Ground-state bootstrap of a soft mode with two components

On the whole of ℝ², with ħ = 1, H = ½(p_x² + p_y²) + V and
  V = −0.5(x² + y²) + (x² + y²)² + 0.5x²y² + 0.5(x + y).
Bound the ground energy E₀ on both sides.

Bounds, including derived ones, are rounded outwards (lower ones down, upper ones up). Widths, growth factors and percentages come from the printed numbers, and keep two significant digits.

Expanded, V = x⁴ + 2.5x²y² + y⁴ − 0.5x² − 0.5y² + 0.5x + 0.5y. The ground state is invariant under (x, y) → (y, x). The partial derivatives of V are
  V_x = 4x³ + 5xy² − x + 0.5
  V_y = 5x²y + 4y³ − y + 0.5
Stationarity, ⟨[H, O]⟩ = 0, gives
  O = xp_x: ⟨p_x²⟩ = 4⟨x⁴⟩ + 5⟨x²y²⟩ − ⟨x²⟩ + 0.5⟨x⟩
  O = p_x: 4⟨x³⟩ + 5⟨xy²⟩ − ⟨x⟩ + 0.5 = 0
So E₀ = ⟨ε⟩, with ε = 3x⁴ + 7.5x²y² + 3y⁴ − x² − y² + 0.75x + 0.75y.

Every state has ⟨O†O⟩ ≥ 0, and the ground state also has ⟨O†[H, O]⟩ ≥ 0, as O cannot lower its energy. For O = ∂_x + W, with a polynomial W, these are ⟨P⟩ ≥ 0 and ⟨N⟩ ≥ 0, where
  P = xV_x + W² − W_x, N = ½V_xx − 2WV_x + 0.5|∇W|², and likewise in the other variables.

From below:
  O = ∂_x + 0.3 + 1.4x − 0.3x² − 0.1xy − 0.3y²: P₁ = 4.09x⁴ + 0.06x³y + 5.19x²y² + 0.06xy³ + 0.09y⁴ − 0.84x³ − 0.28x²y − 0.84xy² + 0.78x² − 0.06xy − 0.18y² + 1.94x + 0.1y − 1.31
  O = ∂_y + 0.3 + 1.4y − 0.3x² − 0.1xy − 0.3y²: P₂ = 0.09x⁴ + 0.06x³y + 5.19x²y² + 0.06xy³ + 4.09y⁴ − 0.84x²y − 0.28xy² − 0.84y³ − 0.18x² − 0.06xy + 0.78y² + 0.1x + 1.94y − 1.31
  ε − 0.5P₁ − 0.5P₂ = 0.91x⁴ − 0.06x³y + 2.31x²y² − 0.06xy³ + 0.91y⁴ + 0.42x³ + 0.56x²y + 0.56xy² + 0.42y³ − 1.3x² + 0.06xy − 1.3y² − 0.27x − 0.27y + 1.31
This equals 0.7 + vᵀGv, where the positive pivots of G's Gaussian elimination show that it is a sum of squares:
  v = (y², xy, x², y, x, 1), G = [0.91, −0.03, 0.87, 0.21, 0.16, −0.71; −0.03, 0.57, −0.03, 0.12, 0.12, −0.02; 0.87, −0.03, 0.91, 0.16, 0.21, −0.71; 0.21, 0.12, 0.16, 0.12, 0.05, −0.135; 0.16, 0.12, 0.21, 0.05, 0.12, −0.135; −0.71, −0.02, −0.71, −0.135, −0.135, 0.61], pivots ≈ 0.91, 0.57, 0.078, 0.022, 0.012, 0.013
Hence E₀ ≥ 0.7.

From above:
  O = ∂_x + 2.6x: N₃ = −20.8x⁴ − 26x²y² + 11.2x² + 2.5y² − 2.6x + 2.88
  O = ∂_y + 2.6y: N₄ = −26x²y² − 20.8y⁴ + 2.5x² + 11.2y² − 2.6y + 2.88
  −ε − 0.2N₃ − 0.2N₄ + 0.1V_x + 0.1V_y = 1.16x⁴ + 2.9x²y² + 1.16y⁴ + 0.4x³ + 0.5x²y + 0.5xy² + 0.4y³ − 1.74x² − 1.74y² − 0.33x − 0.33y − 1.052
This equals −1.77 + vᵀGv:
  v = (y², xy, x², y, x, 1), G = [1.16, 0, 1.14, 0.2, 0.209, −0.896; 0, 0.62, 0, 0.041, 0.041, −0.039; 1.14, 0, 1.16, 0.209, 0.2, −0.896; 0.2, 0.041, 0.209, 0.052, 0.039, −0.165; 0.209, 0.041, 0.2, 0.039, 0.052, −0.165; −0.896, −0.039, −0.896, −0.165, −0.165, 0.718], pivots ≈ 1.2, 0.62, 0.040, 0.011, 0.011, 0.016
Hence E₀ ≤ 1.77.

Give weight 1 to x and y and weight 2 to each momentum. Both conditions, for all O up to a total weight, and stationarity, for products of two such O, form a semidefinite program in the moments. Its least and greatest ⟨H⟩ bound E₀, and its duals are checked exactly. The width between the bounds is relative to the zero-point energy, E₀ − min V ≈ 1.64.

constraints | free moments | lower | upper | width | seconds
⟨V⟩ with position moments only | 8 | −0.4716 | none | — | 0.02
weight 2, without ⟨O†[H, O]⟩ ≥ 0 | 7 | 0.80 | none | — | 0.02
weight 2 (8 operators) | 10 | 0.80 | 1.71 | 0.55 | 0.03
weight 3 (16 operators) | 20 | 1.1578 | 1.218 | 0.037 | 0.06
weight 4 (30 operators) | 30 | 1.163563 | 1.16457 | 6.1×10⁻⁴ | 0.2
weight 5 (50 operators) | 48 | 1.16359368 | 1.1635953 | 9.9×10⁻⁷ | 0.7
weight 6 (80 operators) | 65 | 1.16359376 | 1.16359378 | 1.2×10⁻⁸ | 2

Trial states give E₀ ≤ 1.178 (Hartree product) and E₀ ≤ 1.16359377 (44 oscillator states a variable). The bootstrap's upper bound passes the first at weight 4.

With constraints left out at weight 4, each bound's distance from the opposite end of the best interval, [1.16359376, 1.16359377], grows by the factor in brackets:

restriction | lower | upper
momenta appear in no product | 1.148 (×510) | 1.69 (×540)
no product of two momenta | 1.16336 (×7.6) | 1.1652 (×1.6)
no O above weight 2 mixes variables | 1.148 (×510) | 1.219 (×57)
⟨O†O⟩ only without momenta | 0.83 (×11000) | 1.229 (×67)
⟨O†[H, O]⟩ ≥ 0 only to weight 3, stationarity kept | 1.1592 (×140) | 1.217 (×55)

The same constraints bound other means. The further columns are uncertified.

mean of | certified at weight 4 | a loose optimum at weight 2, without ⟨O†[H, O]⟩ ≥ 0 | Hartree product state
x | [−0.15353, −0.15283] | −0.100 | −0.15
x² | [0.29478, 0.29535] | 0.36 | 0.29
xy | [0.01874, 0.01925] | 0.0018 | 0.022
x⁴ | [0.23472, 0.23531] | 0.27 | 0.22
p_x² | [0.95056, 0.95139] | 0.71 | 0.96

The variance of x is at least 0.271, so the dipole sum rule makes its polarizability at least 4 × 0.271² ≥ 0.293. A Gaussian with variances 0.26 and 0.26, centred at (−0.14, −0.14), gives E₀ ≤ 1.2049, above the best upper bound by 2.5% of the zero-point energy. The harmonic approximation min V + ½Σω, with min V ≈ −0.472 and ω ≈ 0.77, 2.27, gives 1.048, which is provably too low.